Rydberg blockade on a 22-site patch of the honeycomb lattice, at detuning Δ = 3

22 atoms sit on a triangular grid of spacing 1 (dots are empty):
   .   1   .   2   .
 3   .   4   5   .   6
   7   8   .   9  10
 .   .  11  12   .   .
  13  14   .  15  16
17   .  18  19   .  20
   .  21   .  22   .
A radius of 2.3 blockades 83 pairs. No such pair may be doubly excited. In units of half the Rabi frequency, H = −Σ σˣᵢ − Δk on the allowed configurations, where k counts excited atoms and Δ = 3. Bound the lowest energy E₀.

Bounds, including those on Hψ/ψ, ⟨k⟩ and the cliques' levels, are rounded outwards (lower ones down, upper ones up). Widths come from the printed bounds.

Keeping the blockade only inside the cliques {1,3,4,7,8}, {2,5,6,9,10}, {11,12}, {13,14,17,18,21}, {15,16,19,20,22} enlarges the space, which can only lower the energy. Each clique is then a superatom whose drive grows as √size, with lowest level −(3 + √(9 + 4×5))/2 > −4.193 and −(3 + √(9 + 4×2))/2 > −3.562, so E₀ ≥ −4×4.193 − 3.562 = −20.334.

Off-diagonal elements are ≤ 0, so E₀ ≥ min Hψ/ψ for any ψ > 0 (Barta). The N(k) configurations with k excitations leave at most F(k) atoms free to be excited. Take ψ = 0.92ᵏ. Then Hψ/ψ (last column) is lowest for an excited set that leaves the most free:
k | N | such a set | its free atoms | F | −k/0.92 − 3k − 0.92F ≥
0 | 1 | {} | {1…22} | 22 | −20.24
1 | 22 | {3} | {2,5,6,9…22} | 17 | −19.73
2 | 148 | {1,6} | {11…22} | 12 | −19.22
3 | 364 | {1,6,17} | {11,12,15,16,19,20,22} | 7 | −18.71
4 | 297 | {1,6,11,17} | {16,20,22} | 3 | −19.11
5 | 42 | {1,6,11,16,17} | {} | 0 | −20.44
So this ψ gives E₀ ≥ −20.44. From above, ψ = 2.1ᵏ weights the rows by N×4.41ᵏ ≈ 1, 97.0, 2878, 31,219, 112,334, 70,056. The unrounded weights give ⟨k⟩ ≥ 4.151, so E₀ ≤ −(3 + 2/2.1)⟨k⟩ ≤ −16.40.

Now let ψ be any function of k. Barta gives E₀ ≥ −19.37 if every ratio r(k) = ψ(k+1)/ψ(k) has F(k)r(k) ≤ 19.37 − 3k − k/r(k−1). Rounding each down:
  r(0) = 19.37/22 → 0.88
  r(1) = (19.37 − 3 − 1/0.88)/17 → 0.896
  r(2) = (19.37 − 6 − 2/0.896)/12 → 0.928
  r(3) = (19.37 − 9 − 3/0.928)/7 → 1.019
  r(4) = (19.37 − 12 − 4/1.019)/3 → 1.148
and finally 19.37 − 15 − 5/1.148 ≈ 0.015 ≥ 0. This is a tridiagonal eigenproblem with squared off-diagonals (k+1)F(k) = 22, 34, 36, 28, 15. Rayleigh's upper bound replaces F(k) by its mean (k+1)N(k+1)/N(k), giving 22, 2²×148/22 ≈ 26.9, 3²×364/148 ≈ 22.1, 4²×297/364 ≈ 13.1, 5²×42/297 ≈ 3.54.

Or each excited atom brings its own factor:
atoms | neighbours | factor | true occupation ≈
3, 6, 17, 20 | 3: {1,4,7,8} | 1.19 | 0.57
1, 2, 21, 22 | 1: {2,3,4,5,7,8} | 1.19 | 0.21
7, 10, 13, 16 | 7: {1,3,4,8,11,13,14} | 1.02 | 0.07
4, 5, 18, 19 | 4: {1,2,3,5,7,8,9,11,12} | 0.38 | 0.002
8, 9, 14, 15 | 8: {1,3,4,5,7,9,11,12,13,14} | 0.36 | 0.002
11, 12 | 11: {4,5,7,8,9,12,13,14,15,18,19} | 1.34 | 0.42
Of the 874 configurations, none is worse than the first of these three:
  {3,6,11,16,17} excited, none free: −15 − 3/1.19 − 1/1.34 − 1/1.02 ≥ −19.248
  {2,3,11,16,17} excited, none free: −15 − 3/1.19 − 1/1.34 − 1/1.02 ≥ −19.248
  {2,3,11,16,21} excited, none free: −15 − 3/1.19 − 1/1.34 − 1/1.02 ≥ −19.248
So E₀ ≥ −19.248, against −20.44 with one factor.

Barta's and Rayleigh's bounds, each optimized separately, with parameters counted after symmetry and widths relative to the 2.8951 that driving provably gains below −15:
  ψ(k), from the two tridiagonal eigenvalues (5 parameters): [−19.3642, −16.6785], 93%
  a factor per excited atom (6 parameters): [−19.2443, −17.7988], 50%
  × a function of k (10 parameters): [−18.7173, −17.8056], 31%
  × a factor per free atom (15 parameters): [−18.0851, −17.8877], 6.8%
  × pair factors at distance 2 in the blockade graph (37 parameters, 0.2 s): [−17.9961, −17.8911], 3.6%
  eigenvector (all 874 configurations): [−17.8952, −17.8951]

Eigenvectors also give E₀ ≥ −16.8488 at Δ = 2.75 and −18.9658 at 3.25. By concavity in Δ, the ground state's ⟨k⟩ lies between 4(17.8951 − 16.8488) = 4.1852 and 4(18.9658 − 17.8951) = 4.2828. So a measurement finds one of the 42 maximum independent sets with probability ≥ ⟨k⟩ − 4 ≥ 0.1852 (numerically 0.44).